Raising a lower bound a few operators at a time: 6 electrons in 5 orbitals of vinyl fluoride with its C1–C2 bond stretched to 2.40 Å

Vinyl fluoride (C₂H₃F, SMILES C=CF, with its heavy atoms numbered from the left), with its C1–C2 bond stretched from 1.31 to 2.40 Å. Bond lengths in Å: C2–H6 1.08. We keep 6 electrons in 5 localized RHF/cc-pVDZ orbitals, and freeze the other 18. Filled in the mean field: 1 = σ(C2–H6), 2 = p(F), 3 = p(C1). Empty: 4 = p(C2), 5 = σ*(C2–H6).

Let a_p and b_p remove an up and a down electron from orbital p, and E_pq = a_p†a_q + b_p†b_q. Then H = Σ h_pq E_pq + ½ Σ (pq|rs) (E_pq E_rs − δ_qr E_ps) is defined by these rounded integrals, with h_pq = h_qp and (pq|rs) = (qp|rs) = (rs|pq). Any others are set to zero. That can drop small repulsion integrals. With that and the rounding, this H is only a model of the active space. Energies are in millihartree.
h11 = −2532, h22 = −2509, h33 = −1476, h44 = −2028, h55 = −1600, h15 = −162, h23 = −26, h24 = 27, h34 = −144
(11|11) = 728, (11|22) = 310, (11|33) = 194, (11|44) = 479, (11|55) = 647, (22|22) = 827, (22|33) = 170, (22|44) = 397, (22|55) = 311, (33|33) = 481, (33|44) = 244, (33|55) = 192, (44|44) = 554, (44|55) = 463, (55|55) = 633
(12|12) = 3, (13|13) = 2, (14|14) = 38, (15|15) = 154, (23|23) = 2, (24|24) = 61, (25|25) = 2, (34|34) = 39, (45|45) = 27
(11|15) = 14, (11|23) = 13, (11|24) = 47, (11|34) = 67, (22|15) = 53, (22|23) = −13, (22|24) = −139, (22|34) = 49, (33|15) = 23, (33|23) = −6, (33|24) = 16, (33|34) = −72, (44|15) = 112, (44|23) = 13, (44|24) = 43, (44|34) = 71, (55|15) = −6, (55|23) = 12, (55|24) = 42, (55|34) = 64
(12|13) = 2, (12|14) = 9, (12|25) = 2, (12|45) = 7, (13|14) = 8, (13|45) = 6, (14|25) = 6, (14|35) = 5, (14|45) = 28, (15|23) = 4, (15|24) = 16, (15|34) = 19, (23|24) = 9, (23|34) = 5, (24|34) = 8, (25|45) = 6, (35|45) = 5

E₀ is the lowest energy of this finite-basis H for 6 electrons with total spin 0. ⟨H⟩ is linear in the moments γ_pq = ⟨E_pq⟩ and Γ(pq|rs) = ⟨E_pq E_rs⟩ − δ_qr γ_ps, the spin-free one- and two-electron reduced density matrices (RDMs). As H is real, we can take the state to be real, with γ_pq = γ_qp and Γ(pq|rs) = Γ(rs|pq) = Γ(qp|sr). Minimizing ⟨H⟩ over all values of the moments that meet a chosen set of necessary conditions is a semidefinite program, and gives a lower bound (the variational 2-RDM method, or bootstrap).

Our operators are the excitations E_pq, the triplet excitations M_pq = √6 b_p†a_q, the singlet pairs S_pq = b_q a_p + b_p a_q, the triplet pairs T_pq = √6 a_q a_p, the hole pairs S† and T†, and c_p = √2 a_p and c†. The square roots only clear fractions. Averaging a state over all directions of its spin leaves γ and Γ unchanged, so we always do so, for trial states too. Then γ and Γ determine the averages of our operators' products. Normal ordering gives
⟨E_pq†E_rs⟩ = δ_pr γ_qs + Γ(qp|rs)
⟨M_pq†M_rs⟩ = 3δ_pr γ_qs − Γ(qp|rs) − 2Γ(qs|rp)
⟨S_pq†S_rs⟩ = Γ(pr|qs) + Γ(ps|qr)
⟨T_pq†T_rs⟩ = Γ(pr|qs) − Γ(ps|qr)
For holes, add 2δ_pq w_rs + 2δ_rs w_pq − δ_ps w_rq − δ_rq w_ps to each Γ(pq|rs), where w = δ − γ.

The N-representability conditions that we impose are:
- Sum rules, two for the number of electrons and one for the total spin: Σ γ_pp = 6, Σ_r Γ(pq|rr) = 5γ_pq and Σ_r Γ(pr|rq) = −γ_pq.
- Box bounds: 0 ≤ γ_pp ≤ 2, 0 ≤ Γ(pp|qq) ≤ 4, and any other γ is within ±1 and Γ within ±2.
- ⟨A†A⟩ ≥ 0 for each single operator A above.
- The square O†O has ⟨O†O⟩ ≥ 0 for every real combination O of the operators in a chosen basis, so that their moment matrix ⟨A†B⟩ is positive semidefinite. It has a block for each type of operator, and the constant 1 counts as type E. Complete blocks give the P (S, T), Q (S†, T†) and G (E, M) conditions.

This H is small enough to diagonalize, so we do that first. To make a trial state, we take the main kets of the exact lowest state, and optimize and round their amplitudes. This trial state, which we don't normalize, gives an upper bound. In its kets, pq creates the singlet pair a_p†b_q† + a_q†b_p†, and pp creates a_p†b_p†.
ψ = 200|11 22 33⟩ − 17|22 33 55⟩ + 14|11 22 34⟩ − 14|11 22 44⟩ − 8|11 33 44⟩ − 6|22 33 44⟩ − 4|15 22 34⟩ + 3|11 23 44⟩ + 2|11 24 33⟩ − 2|14 22 35⟩ + |12 33 45⟩ + |15 22 44⟩ − |15 24 33⟩ − |22 34 55⟩ + |22 44 55⟩
Its energy is U ≈ −8337.559, and its correlation energy, counted from its first ket, is 22. The orbitals hold 1.98, 2.00, 1.98, 0.03 and 0.02 electrons, each rounded separately. By the gap we mean U minus the lower bound, and by a gain or loss a rise or fall of the lower bound. We also solve with complete blocks beforehand, and use that bound and E₀ to judge our progress and decide when to stop.

We start from 25 operators, and add 10 by a quick search that, after each solve, takes the candidate with the highest estimated gain per operator. That gives this basis:
Complete blocks: S, T
Block M: M22, M23, M24, M32, M33, M34
Block S†: S22†, S24†, S33†, S44†
The bound is then −8437.3.

At each step we look for single operators or small groups that would rule out the current minimizer, and shortlist them, mainly by cheap estimates that use ψ. We try each candidate by solving again, and keep the one that raises the bound most per operator. Those that we show or work through are picked afterwards: the winner, and a sample that favours large gains and violations. Choices are made before rounding, and ties or very near ties are broken arbitrarily. Gains, losses and computed bounds follow from the rounded gaps, so a very small gain or loss shows as zero. Moments, matrix entries, weights and other diagnostics are each rounded from unrounded values, so they can disagree in the last digits, or show as zero when small. Numbers are computed in floating point unless they are called proved. Proved bounds are rounded outwards, and the windows between them come from the printed numbers, as do percentages. By the minimizer we mean the optimal moments, taken near their analytic centre if they aren't unique.

The dual solution is a certificate: it writes ⟨H⟩ as the bound plus nonnegative terms, such as weighted squares. A term's slack is its value in ψ, so the slacks add up to the gap and show where the bound, or ψ, falls short. In a tight certificate, an operator's square can therefore have a large weight only if the operator nearly annihilates ψ. A certificate's split into squares isn't unique, so squares that we quote in different places can come from different splits. If a square averages to −v at the minimizer, forcing it up to zero should raise the bound by about kv²/2, where k is its stiffness. A new operator often gains more than that, since it allows other squares too. One extra solve gives the stiffness of every square: 1/k = gᵀ(∇²Φ)⁻¹g, where g is the gradient of that average with respect to the independent moments, and Φ = −μ Σ log det is the interior-point solver's barrier, summed over the blocks and scalar inequalities, at the central path's point with μ = gap/200.

Step 1. The gap is 99.7. We try 22 candidates, and show 8.
Slack in each block or other part of the certificate, leaving out any that rounds to zero: single operators 6, M 1, S 52, S† 2, T 39.
Terms with most slack, taking at most one from each block: the square of S55 + 0.4 S11 + 0.33 S44 − 0.17 S15 + … with weight 84 has 32; the square of T45 − 0.78 T35 + 0.49 T25 − 0.34 T13 + … with weight 23 has 19.
(a) The minimizer has Γ(15|33) = 0.65 (0.00 in ψ; coefficient 46 in ⟨H⟩, counting every term with this moment) and Γ(11|33) = 3.22 (3.92 in ψ). For A = T13†, B = T35† and C = T12†,
⟨A†A⟩ = 6 − 3γ11 − 3γ33 + Γ(11|33) − Γ(13|31) = 0.08
⟨A†B⟩ = 3γ15 + Γ(13|35) − Γ(15|33) = −1.21, ⟨B†B⟩ = 6 − 3γ33 − 3γ55 + Γ(33|55) − Γ(35|53) = 0.94
⟨A†C⟩ = −3γ23 + Γ(11|23) − Γ(12|31) = 0.40, ⟨B†C⟩ = Γ(13|25) − Γ(15|23) = 0.13, ⟨C†C⟩ = 6 − 3γ11 − 3γ22 + Γ(11|22) − Γ(12|21) = 0.20
So O = A + 0.7B − 0.4C has ⟨O†O⟩ = −1.5, against 0.02 in ψ.
Adding T12†, T13† and T35† would give the enlarged matrix the lowest eigenvalue −0.91, whose eigenvector's square has stiffness 39, which suggests a gain of 16. They gain 16.5.
(b) The minimizer has Γ(12|14) = −0.51 (0.00 in ψ; coefficient 18 in ⟨H⟩), γ11 = 1.87, γ22 = 1.93, γ44 = 0.41, Γ(11|11) = 1.75, Γ(22|44) = 0.69 and Γ(24|42) = −0.34. For O = S11† + S24†,
⟨O†O⟩ = [4 − 4γ11 + 2Γ(11|11)] + [2 − γ22 − γ44 + Γ(22|44) + Γ(24|42)] + 4Γ(12|14) = 0.02 + 0.01 − 2.04 = −2.01, against 0.04 in ψ.
Adding S11† would give eigenvalue −1.4 and stiffness 8.7, so we expect 8.5. It gains 13.7.
(c) The minimizer has Γ(33|33) = 1.33 (1.97 in ψ), Γ(33|34) = 0.42 (0.14 in ψ; coefficient −144 in ⟨H⟩), γ33 = 1.66, γ34 = 0.17, Γ(33|44) = 0.28 and Γ(34|43) = 0.07. For O = S33† − 0.8 S34†,
⟨O†O⟩ = [4 − 4γ33 + 2Γ(33|33)] + 0.64[2 − γ33 − γ44 + Γ(33|44) + Γ(34|43)] − 1.6[2Γ(33|34) − 2γ34] = 0.02 + 0.18 − 0.80 = −0.60, against 0.001 in ψ.
Adding S34† would give eigenvalue −0.42 and stiffness 150, so we expect 13. It gains 23.3.
Gains from other candidates: E15, E22 and E33 → 15.1; M14 and M21 → 5.2; M14, M21 and M31 → 7.6; M44 → 1.7; T13† and T35† → 14.4.
We keep S34†, which puts a singlet pair into p(C1) and p(C2). Since S34† puts an electron into the nearly full p(C1), it nearly annihilates ψ, and its square averages to only 0.021 there. The new certificate has S34† in the square of S33† − 0.78 S34† − 0.26 S22† + 0.08 S24† + …, with weight 66.

Step 2. The gap is 76.4. We try 22 candidates, and show 8.
The off-diagonal moments that lower the minimizer's energy most, relative to ψ, are γ34 = 0.36 (0.13 in ψ; coefficient −288 in ⟨H⟩), Γ(15|22) = −0.62 (−0.01 in ψ; coefficient 106 in ⟨H⟩), Γ(33|34) = 0.45 (0.14 in ψ; coefficient −144 in ⟨H⟩) and Γ(15|44) = −0.20 (−0.01 in ψ; coefficient 224 in ⟨H⟩).
The minimizer has Γ(12|31) = −0.305 (0.01 in ψ; coefficient 4 in ⟨H⟩), γ33 = 1.769 (1.98 in ψ), γ11 = 1.92, Γ(11|11) = 1.84, Γ(11|23) = 0.35, Γ(22|33) = 3.49 and Γ(23|32) = −1.72. For O = M23 − 0.7 M11,
⟨O†O⟩ = [3γ33 − 2Γ(22|33) − Γ(23|32)] + 0.49[3γ11 − 3Γ(11|11)] + 1.4[Γ(11|23) + 2Γ(12|31)] = 0.05 + 0.12 − 0.36 = −0.19, against 0.015 in ψ.
Adding M11 would give eigenvalue −0.25 and stiffness 32, so we expect 1.0. It gains 2.4.
Other candidates:
add | lowest eigenvector of the enlarged matrix | eigenvalue −v | eigenvector's square in ψ | k | kv²/2 | gain
E15, E22, E33 | 0.7 E15 − 0.5 E33 + 0.5 E22 | −0.59 | 0.014 | 90 | 16 | 12.0
M13, M21 | 0.7 M13 − 0.7 M21 | −2.5 | 0.03 | 0.85 | 2.7 | 2.2
M21, M25 | 0.7 M21 − 0.7 M25 | −0.67 | 0.007 | 47 | 11 | 10.4
M42 | 0.6 M32 + 0.5 M34 + 0.5 M22 + 0.2 M42 + … | −0.14 | 0.14 | 61 | 0.6 | 2.0
M55 | 0.7 M55 + 0.5 M34 + 0.3 M32 + 0.2 M23 + … | −0.086 | 0.010 | 140 | 0.5 | 1.0
S11† | 0.7 S11† + 0.5 S24† + 0.4 S22† + 0.2 S34† + … | −1.3 | 0.04 | 4.6 | 3.9 | 10.8
T12†, T14†, T25† | 0.7 T12† − 0.5 T25† + 0.5 T14† | −0.87 | 0.019 | 69 | 26 | 18.9
We keep S11†, which puts a singlet pair into σ(C2–H6). Since S11† puts an electron into the nearly full σ(C2–H6), it nearly annihilates ψ, and its square averages to only 0.032 there. The new certificate has S11† in the square of S11† + 0.16 S24† + 0.15 S34† + 0.1 S44† + …, with weight 32, and its cross terms with S11† supply 13 of the coefficient 38 of Γ(14|14) in ⟨H⟩.

Step 3. The gap is 65.6. We try 22 candidates, and show 10.
Slack by part: single operators 4, S 30, S† 3, T 29.
Terms with most slack: the square of T45 + 0.97 T25 − 0.4 T14 − 0.23 T12 + … with weight 27 has 17; the square of S55 − 0.31 S15 + 0.26 S11 + 0.21 S44 + … with weight 132 has 16.
(a) The minimizer has Γ(11|11) = 1.842 (1.98 in ψ), Γ(15|15) = −0.40 (−0.17 in ψ; coefficient 154 in ⟨H⟩), γ11 = 1.917, γ55 = 0.09 and Γ(55|55) = 0.09. For O = S11† + 0.2 S55†,
⟨O†O⟩ = [4 − 4γ11 + 2Γ(11|11)] + 0.04[4 − 4γ55 + 2Γ(55|55)] + 0.8Γ(15|15) = 0.016 + 0.153 − 0.320 = −0.151, against 0.056 in ψ.
Adding S55† would give eigenvalue −0.16 and stiffness 1200, so we expect 15. It gains 8.5.
(b) The minimizer has Γ(15|22) = −0.68 (−0.01 in ψ; coefficient 106 in ⟨H⟩), γ15 = −0.08, Γ(11|22) = 3.83, Γ(12|21) = −1.92, Γ(12|25) = 0.34, Γ(22|55) = 0.14 and Γ(25|52) = −0.07. For O = M21 − M25,
⟨O†O⟩ = [3γ11 − 2Γ(11|22) − Γ(12|21)] + [3γ55 − 2Γ(22|55) − Γ(25|52)] − 2[3γ15 − Γ(12|25) − 2Γ(15|22)] = 0.01 + 0.06 − 1.56 = −1.49, against 0.01 in ψ.
Adding M21 and M25 would give eigenvalue −0.76 and stiffness 52, so we expect 15. They gain 12.7, though neither helps alone.
(c) The minimizer has Γ(12|13) = −1.06 (0.00 in ψ; coefficient 4 in ⟨H⟩), γ33 = 1.84, Γ(11|33) = 3.63 and Γ(13|31) = −1.76. For O = M13 − M21,
⟨O†O⟩ = [3γ33 − 2Γ(11|33) − Γ(13|31)] + [3γ11 − 2Γ(11|22) − Γ(12|21)] + 6Γ(12|13) = 0.02 + 0.01 − 6.36 = −6.33, against 0.07 in ψ.
Adding M13 and M21 would give eigenvalue −3.2 and stiffness 0.89, so we expect 4.6. They gain 2.5, though neither helps alone.
Gains from other candidates: E12 and E31 → 2.2; E15, E22 and E33 → 14.1; M15 → 0.7; M42 → 1.3; S23† → 3.2; T12†, T14† and T25† → 19.1; T13† and T35† → 11.3.
We keep S55†, which puts a singlet pair into σ*(C2–H6). To see why S11† and S55† go together, note that S11†|22 33 55⟩ = S55†|11 22 33⟩. These kets have amplitudes −17 and 200 in ψ, so they cancel in S11† + 0.085 S55†. Its square averages to 0.0036 in ψ, against 0.032 for S11† alone. The new certificate has S55† in the square of S11† + 0.17 S55† + 0.07 S34† + 0.06 S44† + …, with weight 98, and its cross terms with S55† supply 69 of the coefficient 154 of Γ(15|15) in ⟨H⟩.

Step 4. The gap is 57.1. We try 22 candidates, and show 10.
(a) The minimizer has Γ(15|22) = −0.69 (−0.01 in ψ; coefficient 106 in ⟨H⟩). For A = M21 and B = M25,
⟨A†A⟩ = 3γ11 − 2Γ(11|22) − Γ(12|21) = 0.01
⟨A†B⟩ = 3γ15 − Γ(12|25) − 2Γ(15|22) = 0.75, ⟨B†B⟩ = 3γ55 − 2Γ(22|55) − Γ(25|52) = 0.00
So O = A − B has ⟨O†O⟩ = −1.5, against 0.01 in ψ.
Adding M21 and M25 would give eigenvalue −0.74 and stiffness 56, so we expect 15. They gain 13.0, though neither helps alone.
(b) The minimizer has Γ(15|22) = −0.69 (−0.01 in ψ; coefficient 106 in ⟨H⟩) and Γ(12|25) = 0.32 (0.00 in ψ; coefficient 4 in ⟨H⟩). For A = T12†, B = T25† and C = T14†,
⟨A†A⟩ = 6 − 3γ11 − 3γ22 + Γ(11|22) − Γ(12|21) = 0.02
⟨A†B⟩ = 3γ15 + Γ(12|25) − Γ(15|22) = 0.69, ⟨B†B⟩ = 6 − 3γ22 − 3γ55 + Γ(22|55) − Γ(25|52) = 0.01
⟨A†C⟩ = −3γ24 + Γ(11|24) − Γ(12|41) = −0.36, ⟨B†C⟩ = Γ(12|45) − Γ(15|42) = 0.03, ⟨C†C⟩ = 6 − 3γ11 − 3γ44 + Γ(11|44) − Γ(14|41) = 0.05
So O = A − 0.9B + 0.5C has ⟨O†O⟩ = −1.6, against 0.03 in ψ.
Adding T12†, T14† and T25† would give eigenvalue −0.78 and stiffness 93, so we expect 28. They gain 17.5.
(c) The minimizer has Γ(12|13) = −0.92 (0.00 in ψ; coefficient 4 in ⟨H⟩), γ11 = 1.93, γ22 = 1.99, γ33 = 1.85, Γ(11|11) = 1.92, Γ(22|33) = 3.68 and Γ(23|32) = −1.84. For O = S11† + S23†,
⟨O†O⟩ = [4 − 4γ11 + 2Γ(11|11)] + [2 − γ22 − γ33 + Γ(22|33) + Γ(23|32)] + 4Γ(12|13) = 0.12 + 0.00 − 3.68 = −3.56, against 0.04 in ψ.
Adding S23† would give eigenvalue −1.8 and stiffness 2.3, so we expect 3.7. It gains 3.1.
Gains from other candidates: E12 and E31 → 2.1; M13 and M21 → 2.3; M15 → 1.6; M44 → 0.8; S15† → 5.8; T13†, T25† and T35† → 13.5; T13† and T35† → 9.8.
We keep M21 and M25. The new certificate has M21 in the square of M21 − 0.55 M25, with weight 26, and its cross terms with M21 supply 57 of the coefficient 106 of Γ(15|22) in ⟨H⟩.

Step 5. The gap is 44.1. We try 25 candidates, and show 8.
Terms with most slack: the square of T45 − 0.38 T14 + 0.38 T25 − 0.27 T35 + … with weight 47 has 11; the square of S55 + 0.43 S44 + 0.26 S11 − 0.21 S24 + … with weight 43 has 7; the square of S22† + 0.62 S11† + 0.61 S34† + 0.39 S24† + … with weight 37 has 6.
(a) The minimizer has Γ(15|32) = −0.50 (0.00 in ψ; coefficient 8 in ⟨H⟩), γ11 = 1.94, γ55 = 0.06, Γ(11|22) = 3.88, Γ(12|21) = −1.94, Γ(12|35) = 0.23, Γ(33|55) = 0.03 and Γ(35|53) = 0.00. For O = M21 − 0.9 M35,
⟨O†O⟩ = [3γ11 − 2Γ(11|22) − Γ(12|21)] + 0.81[3γ55 − 2Γ(33|55) − Γ(35|53)] + 1.8[Γ(12|35) + 2Γ(15|32)] = 0.00 + 0.10 − 1.39 = −1.29, against 0.02 in ψ.
Adding M35 would give eigenvalue −0.71 and stiffness 19, so we expect 4.8. It gains 3.2.
(b) The minimizer has Γ(12|13) = −0.92 (0.00 in ψ; coefficient 4 in ⟨H⟩), γ33 = 1.80, Γ(11|33) = 3.59 and Γ(13|31) = −1.78. For O = M13 − M21,
⟨O†O⟩ = [3γ33 − 2Γ(11|33) − Γ(13|31)] + [3γ11 − 2Γ(11|22) − Γ(12|21)] + 6Γ(12|13) = 0.00 + 0.00 − 5.52 = −5.52, against 0.07 in ψ.
Adding M13 would give eigenvalue −2.8 and stiffness 1.0, so we expect 3.9. It gains 2.0.
(c) The minimizer has Γ(12|25) = 0.30 (0.00 in ψ; coefficient 4 in ⟨H⟩), γ22 = 1.99, Γ(11|55) = 0.00, Γ(15|22) = −0.27, Γ(15|51) = 0.00 and Γ(22|22) = 1.99. For O = M22 + 0.8 M15,
⟨O†O⟩ = [3γ22 − 3Γ(22|22)] + 0.64[3γ55 − 2Γ(11|55) − Γ(15|51)] − 1.6[2Γ(12|25) + Γ(15|22)] = 0.00 + 0.12 − 0.53 = −0.41, against 0.030 in ψ.
Adding M15 would give eigenvalue −0.45 and stiffness 28, so we expect 2.8. It gains 4.6.
Gains from other candidates: E15, E23 and E43 → 7.3; M44 → 1.3; M45 → 4.2; S23† → 3.1; T13†, T25† and T35† → 5.6.
We keep M15, which moves an electron from σ*(C2–H6) to σ(C2–H6) and flips its spin.

Step 6. The gap is 39.5. We try 22 candidates, and show 10.
(a) The minimizer has Γ(12|13) = −0.95 (0.00 in ψ; coefficient 4 in ⟨H⟩), γ11 = 1.94, γ22 = 1.99, γ33 = 1.81, Γ(11|11) = 1.94, Γ(22|33) = 3.61 and Γ(23|32) = −1.80. For O = S11† + S23†,
⟨O†O⟩ = [4 − 4γ11 + 2Γ(11|11)] + [2 − γ22 − γ33 + Γ(22|33) + Γ(23|32)] + 4Γ(12|13) = 0.12 + 0.01 − 3.80 = −3.67, against 0.04 in ψ.
Adding S23† would give eigenvalue −1.9 and stiffness 2.4, so we expect 4.3. It gains 3.1.
(b) The minimizer has Γ(15|32) = −0.57 (0.00 in ψ; coefficient 8 in ⟨H⟩), γ55 = 0.06, Γ(11|22) = 3.88, Γ(12|21) = −1.94, Γ(12|35) = 0.29, Γ(33|55) = 0.02 and Γ(35|53) = 0.00. For O = M21 − 0.9 M35,
⟨O†O⟩ = [3γ11 − 2Γ(11|22) − Γ(12|21)] + 0.81[3γ55 − 2Γ(33|55) − Γ(35|53)] + 1.8[Γ(12|35) + 2Γ(15|32)] = 0.00 + 0.11 − 1.53 = −1.42, against 0.02 in ψ.
Adding M35 would give eigenvalue −0.77 and stiffness 25, so we expect 7.4. It gains 4.8.
(c) The minimizer has Γ(15|42) = −0.142 (0.00 in ψ; coefficient 32 in ⟨H⟩), Γ(44|55) = 0.11 (0.00 in ψ), Γ(12|45) = 0.07 and Γ(45|54) = −0.05. For O = M21 − M45,
⟨O†O⟩ = [3γ11 − 2Γ(11|22) − Γ(12|21)] + [3γ55 − 2Γ(44|55) − Γ(45|54)] + 2[Γ(12|45) + 2Γ(15|42)] = 0.00 + 0.01 − 0.43 = −0.42, against 0.064 in ψ.
Adding M45 would give eigenvalue −0.27 and stiffness 120, so we expect 4.4. It gains 5.7.
Gains from other candidates: E15 and E23 → 4.0; E15, E23 and E43 → 7.3; E21 and E35 → 4.0; M13 → 2.3; M31 → 0.1; S15† → 0.4; T13† and T25† → 4.0.
We keep M45, which moves an electron from σ*(C2–H6) to p(C2) and flips its spin.

Step 7. The gap is 33.8. We try 23 candidates, and show 10.
(a) The minimizer has Γ(12|13) = −0.98 (0.00 in ψ; coefficient 4 in ⟨H⟩), γ11 = 1.95, γ33 = 1.85, Γ(11|22) = 3.89, Γ(11|33) = 3.68, Γ(12|21) = −1.95 and Γ(13|31) = −1.83. For O = M13 − M21,
⟨O†O⟩ = [3γ33 − 2Γ(11|33) − Γ(13|31)] + [3γ11 − 2Γ(11|22) − Γ(12|21)] + 6Γ(12|13) = 0.02 + 0.02 − 5.88 = −5.84, against 0.07 in ψ.
Adding M13 would give eigenvalue −2.9 and stiffness 0.9, so we expect 3.8. It gains 2.2.
(b) The minimizer has γ22 = 1.98, Γ(11|11) = 1.95, Γ(22|33) = 3.67 and Γ(23|32) = −1.82. For O = S11† + S23†,
⟨O†O⟩ = [4 − 4γ11 + 2Γ(11|11)] + [2 − γ22 − γ33 + Γ(22|33) + Γ(23|32)] + 4Γ(12|13) = 0.10 + 0.02 − 3.92 = −3.80, against 0.04 in ψ.
Adding S23† would give eigenvalue −1.9 and stiffness 2.2, so we expect 4.0. It gains 3.1.
Gains from other candidates: E13 and E21 → 2.2; E15, E23 and E43 → 3.6; M11 → 0.9; M31 → 0.7; M43 → 1.1; M51 → 0.5; S15† → 0.4; T23† and T34† → 2.5.
We keep S23†, which puts a singlet pair into p(F) and p(C1).

Step 8. The gap is 30.7. We try 22 candidates, and show 10.
(a) The minimizer has Γ(15|32) = −0.24 (0.00 in ψ; coefficient 8 in ⟨H⟩) and Γ(15|34) = −0.48 (−0.06 in ψ; coefficient 38 in ⟨H⟩). For A = E15, B = E23, C = E43 and D = E51,
⟨A†A⟩ = γ55 + Γ(15|51) = 0.05
⟨A†B⟩ = Γ(15|32) = −0.24, ⟨B†B⟩ = γ33 + Γ(23|32) = 0.02
⟨A†C⟩ = Γ(15|34) = −0.48, ⟨B†C⟩ = Γ(23|34) = −0.15, ⟨C†C⟩ = γ33 + Γ(34|43) = 1.93
⟨A†D⟩ = Γ(15|15) = −0.30, ⟨B†D⟩ = Γ(15|23) = −0.21, ⟨C†D⟩ = Γ(15|43) = −0.03, ⟨D†D⟩ = γ11 + Γ(15|51) = 1.95
So O = A + 0.9B + 0.3C + 0.2D has ⟨O†O⟩ = −0.68, against 0.17 in ψ.
Adding E15, E23, E43 and E51 would give eigenvalue −0.35 and stiffness 45, so we expect 2.8. They gain 9.6.
(b) The minimizer has γ33 = 1.858 (1.98 in ψ), Γ(12|31) = 0.061 (0.01 in ψ; coefficient 4 in ⟨H⟩), γ11 = 1.951 (1.983 in ψ), Γ(11|11) = 1.951, Γ(11|23) = −0.086, Γ(22|33) = 3.692 and Γ(23|32) = −1.835. For O = M11 + 0.7 M23,
⟨O†O⟩ = [3γ11 − 3Γ(11|11)] + 0.49[3γ33 − 2Γ(22|33) − Γ(23|32)] − 1.4[Γ(11|23) + 2Γ(12|31)] = 0.000 + 0.012 − 0.050 = −0.038, against 0.0082 in ψ.
Adding M11 would give eigenvalue −0.062 and stiffness 31, so we expect 0.1. It gains 0.5.
Gains from other candidates: M35 → 1.1; M42 → 0.5; M44 → 0.6; M55 → 0.3; S15† → 0.5; T12† and T14† → 2.3; T13† and T25† → 0.6; T23† and T34† → 2.6.
We keep E15, E23, E43 and E51.

Step 9. The gap is 21.05. We try 31 candidates, and show 11.
Terms with most slack: the square of T45 − 0.6 T14 + 0.44 T35 + 0.11 T25 + … with weight 39 has 4.0; the square of S22† + 0.88 S11† + 0.54 S33† + 0.26 S24† + … with weight 48 has 3.3.
(a) The minimizer has Γ(15|44) = −0.106 (−0.01 in ψ; coefficient 224 in ⟨H⟩), γ11 = 1.96, γ44 = 0.15, γ55 = 0.039, Γ(15|15) = −0.24, Γ(15|51) = 0.001 and Γ(44|44) = 0.08. For O = E15 + 0.5 E44 + 0.1 E51,
⟨O†O⟩ = [γ55 + Γ(15|51)] + 0.25[γ44 + Γ(44|44)] + 0.01[γ11 + Γ(15|51)] + 1.1Γ(15|44) + 0.2Γ(15|15) = 0.040 + 0.058 + 0.020 − 0.117 − 0.048 = −0.047, against 0.0075 in ψ.
Adding E44 would give eigenvalue −0.046 and stiffness 1600, so we expect 1.7. It gains 3.84.
(b) The minimizer has Γ(24|33) = 0.34 (0.04 in ψ; coefficient 32 in ⟨H⟩) and γ44 = 0.15 (0.03 in ψ). For A = T23† and B = T34†,
⟨A†A⟩ = 6 − 3γ22 − 3γ33 + Γ(22|33) − Γ(23|32) = 0
⟨A†B⟩ = 3γ24 + Γ(23|34) − Γ(24|33) = −0.20, ⟨B†B⟩ = 6 − 3γ33 − 3γ44 + Γ(33|44) − Γ(34|43) = 0
So O = A + B has ⟨O†O⟩ = −0.40, against 0.001 in ψ.
Adding T23† and T34† would give eigenvalue −0.20 and stiffness 89, so we expect 1.8. They gain 3.10.
(c) The minimizer has Γ(15|23) = −0.19 (0.00 in ψ; coefficient 8 in ⟨H⟩), γ22 = 1.97 and Γ(23|32) = −1.84. For O = E15 + 0.8 E32,
⟨O†O⟩ = [γ55 + Γ(15|51)] + 0.64[γ22 + Γ(23|32)] + 1.6Γ(15|23) = 0.040 + 0.083 − 0.304 = −0.181, against 0.033 in ψ.
Adding E32 would give eigenvalue −0.13 and stiffness 96, so we expect 0.81. It gains 1.03.
Gains from other candidates: E11, E24 and E33 → 7.57; E32, E34 and E42 → 7.50; E32 and E42 → 3.79; M31 → 2.04; M35 → 1.98; M55 → 0.18; S15† → 0.47; T12†, T14† and T35† → 4.45.
We keep E44, which counts the electrons in p(C2). The new certificate has E44 in the square of E15 + 0.16 E44 − 0.12 E23 + 0.11 E51 + …, with weight 254, and its cross terms with E44 supply 93 of the coefficient 224 of Γ(15|44) in ⟨H⟩.

In tables, O combines the new operators, and perhaps some already in the basis, so that its square has a negative average at the minimizer.

Steps 10 to 15, showing only what we keep:
step | gap | add | O | ⟨O†O⟩ | in ψ | gain
10 | 17.21 | E42 | E15 + 0.2 E42 | −0.072 | 0.084 | 6.37
11 | 10.84 | E34 | E15 + 0.5 E34 + 0.1 E51 | −0.047 | 0.014 | 2.62
12 | 8.22 | T23†, T34† | T23† + T34† | −0.24 | 0.001 | 1.92
13 | 6.30 | E32 | E15 + E32 | −0.23 | 0.042 | 0.97
14 | 5.33 | M51 | M15 + 0.7 M24 + 0.6 M32 − 0.1 M51 | −0.062 | 0.016 | 0.35
15 | 4.98 | M11 | M11 − 0.8 M24 | −0.041 | 0.011 | 0.47

With 20 operators added, the bound is −8342.07 and the gap is 4.51. We stop here to keep the program small.

To judge what completing one block would gain, we can add up kv²/2 over the negative eigenvectors that it would have at the last minimizer:
block | lowest eigenvalue | Σ kv²/2 | gain
E | −0.044 | 0.40 | 2.54
M | −0.13 | 0.47 | 1.20
S† | −0.10 | 0.52 | 0.87
T† | −0.034 | 0.11 | 0.31
Completing every block, which gives all of P, Q and G, would leave a gap of 1.286. Adding the T1 and T2 conditions as well, ⟨O†O + OO†⟩ ≥ 0 for every cubic O, would leave 0.193.

To see which of the first 14 choices still matter, we take each out of the final basis in turn:
operators | gain when added | loss if removed now
S34† | 23.3 | 6.82
S11† | 10.8 | 11.03
S55† | 8.5 | 3.41
M21, M25 | 13.0 | 25.9
M15 | 4.6 | 4.77
M45 | 5.7 | 0.42
S23† | 3.1 | 3.64
E15, E23, E43, E51 | 9.6 | 23.00
E44 | 3.84 | 3.95
E42 | 6.37 | 7.80
E34 | 2.62 | 0.68
T23†, T34† | 1.92 | 1.85
E32 | 0.97 | 0.82
M51 | 0.35 | 0.51

Call an orbital full if it holds over 1.5 electrons in ψ, empty if under 0.5, and otherwise half-full. This is what the bound loses when a whole class of operators is taken out of the basis, leaving aside the constant and any linear operators:
block | takes electrons from | puts them into | operators | loss
E | empty | full | 2 | 22.09
E | full | full | 2 | 4.30
E | full | empty | 3 | 19.34
E | empty | empty | 1 | 3.95
M | full | full | 6 | 35.3
M | empty | full | 4 | 35.3
M | empty | empty | 1 | 0.42
M | full | empty | 1 | 0.51
S | full, full | – | 6 | 11.62
S | empty, full | – | 6 | 244.1
S | empty, empty | – | 3 | 178.4
S† | – | full, full | 4 | 118.6
S† | – | empty, full | 2 | 28.5
S† | – | empty, empty | 2 | 12.90
T | full, full | – | 3 | 0.10
T | empty, full | – | 6 | 8.11
T | empty, empty | – | 1 | 0.00
T† | – | full, full | 1 | 1.85
T† | – | empty, full | 1 | 1.85

The sum-of-squares certificate for the conditions that we chose, rounded to rational numbers and verified in exact arithmetic, proves E₀ ≥ −8342.07. These are some of its main squares:
weight | operator | slack
364 | E15 + 0.16 E44 + 0.09 E51 + 0.06 E34 + … | 0.51
218 | S22† − 0.3 S24† + 0.09 S34† + 0.06 S44† + … | 0.13
141 | S11† + 0.09 S55† + 0.05 S44† + 0.03 S24† + … | 0.19
120 | S33† − 0.57 S34† + 0.11 S24† + 0.04 S44† + … | 0.05
70 | S55 − 0.29 S15 + 0.09 S11 + 0.09 S44 + … | 0.05
47 | S44 + 0.34 S15 − 0.12 S34 + 0.09 S33 + … | 0.17
Note that E15|22 33 55⟩ = E51|11 22 33⟩. These kets have amplitudes −17 and 200 in ψ, so they cancel in E15 + 0.085 E51. Its square averages to 0.0023 in ψ, against 0.017 for E15 alone.

With the trial state, we have proved −8342.07 ≤ E₀ ≤ −8337.55, a window of 4.52, or 21% of ψ's correlation energy. Our earlier diagonalization gave E₀ ≈ −8337.75, so the lower bound is off by 4.32 and the upper by 0.20.